Exactly solvable pieces for the mixed-spin (1, 2) Heisenberg model on a bond-depleted simple cubic lattice, J = (1, 1/4)

Spins 1 (A sites) and 2 (B sites) sit on an infinite simple cubic lattice with 1/2 of its bonds removed. Its 3D cell has eight sites (A1 to A4, B1 to B4), and B2(1,0,1) is B2 shifted by (1,0,1) cells. Each cell's twelve bonds form two symmetry classes:
class 1, J₁ = 1: A1–A2, A1–A4, A2–A3, A3–A4 (making squares)
class 2, J₂ = 1/4: A1–B2(1,0,1), A1–B3, A2–B1, A2–B4(1,0,0), A3–B2, A3–B3(1,−1,0), A4–B1(1,−1,1), A4–B4 (making chains)
H = Σ J Sᵢ·Sⱼ counts each bond once, with ħ = 1. Bound the ground-state energy per site, e.

Decimal bounds are rounded outwards (lower ones down, upper ones up). Gaps and percentages come from the printed numbers.

Let cₖ be the mean of ⟨S·S⟩ over class k. The classes have 1/2 and 1 bonds per site, so e = (1/2)c₁ + (1/4)c₂. An operator inequality on a small piece, averaged over its symmetry copies, constrains c₁ and c₂ in any state. Minimizing e under such constraints gives a lower bound. A piece's sites are numbered as listed, and a sum of spins shares its letter with its quantum number.

Single bonds allow −2 ≤ c₁ ≤ 1 for spins 1 and 1 and −3 ≤ c₂ ≤ 2 for spins 1 and 2, so e ≥ −7/4, with the optimum c = (−2, −3).

Stars.
(a) On the three-arm star {A1, A2, A4, B3}, K = S₂+S₃+S₄ and T = S₁+K give S₁·K = (1/2)T(T+1) − (1/2)K(K+1) − 1, with minimum −5 at (K, T) = (4, 3) (next −4 at (3, 2), then −3 at (2, 1)). Its bonds 1–2, 1–3 (class 1) and 1–4 (class 2) give 2c₁ + c₂ ≥ −5, which the last optimum's −7 violates.
By (a), e = (1/4)(2c₁ + c₂) ≥ −5/4, now at c = (−3/2, −2).

Complete multipartite pieces.
(b) On the square {A1, A3, A2, A4} (opposite corners first), K = S₁+S₂, L = S₃+S₄ and T = K+L give K·L = (1/2)T(T+1) − (1/2)L(L+1) − (1/2)K(K+1), with minimum −6 at (K, L, T) = (2, 2, 0) (next −5 at (2, 2, 1)). Its four bonds of class 1 give 4c₁ ≥ −6, which the last optimum's −6 just meets.
They gain nothing, as c = (−3/2, −2) still satisfies the one inequality kept for these pieces.

Trial states give upper bounds.
Put A2, A4, B2 and B3 down and A1, A3, B1 and B4 up in every cell. Then 4 of 4 and 8 of 8 bonds are antiparallel, so c = (−1, −2) and e ≤ −1.
On each antiparallel bond, with i up and j down, now apply exp(−2iθ SˣᵢSʸⱼ), and write s = sin θ, u = cos θ. These gates commute, and a partner of spin S shortens a site's mean spin by u^(2S). Summing 2S over a site's partners gives m = 12 (A1, A2, A3, A4) and 4 (B1, B2, B3, B4). With g = uᵐ⁻¹, a gated bond's ⟨S·S⟩ is multiplied by gᵢgⱼ + s(gᵢ + gⱼ):
  c₁ = −u²² − 2su¹¹
  c₂ = −2u¹⁴ − 2su³ − 2su¹¹
At s = 0.1, c ≈ (−1.08458, −2.25038) and e ≤ −1.1048.

Each row keeps the pieces above it, except in the last column. Gaps run from the exact fractions above to the −1.1048 of the gated state, relative to its magnitude.
pieces added | inequalities kept for these pieces (the strongest for each left side) | e ≥ | gap | e ≥ from these and single bonds
single bonds | 4 | −1.7500 | 58% | −1.7500
stars | 5 | −1.2500 | 13% | −1.2500
complete multipartite pieces | 1 | −1.2500 | 13% | −1.5000
The last column also rests on:
  for complete multipartite pieces, e = (1/4)c₂ + (1/8)(4c₁) ≥ −3/4 − 3/4 = −3/2
Of the inequalities kept in all rows together, four aren't printed above, as no bound in the table needs them.

So −1.2500 ≤ e ≤ −1.1048. With e ≤ −1.1048, the inequalities above force −1.500 ≤ c₁ ≤ −0.709; c₂ ≤ −1.419.

Varying J₂ alone also uses:
  2c₂ ≥ −5, from equal weights on the two-arm star {A1, B3, B2(1,0,1)}
  2c₁ + 2c₂ ≥ −7, from equal weights on the four-arm star {A1, A2, A4, B3, B2(1,0,1)}
The bound is then a broken line:
J₂ | optimal c | e ≥
0 to 1/2 | (−3/2, −2) | −3/4 − 2J₂
1/2 to 2 | (−1, −5/2) | −1/2 − (5/2)J₂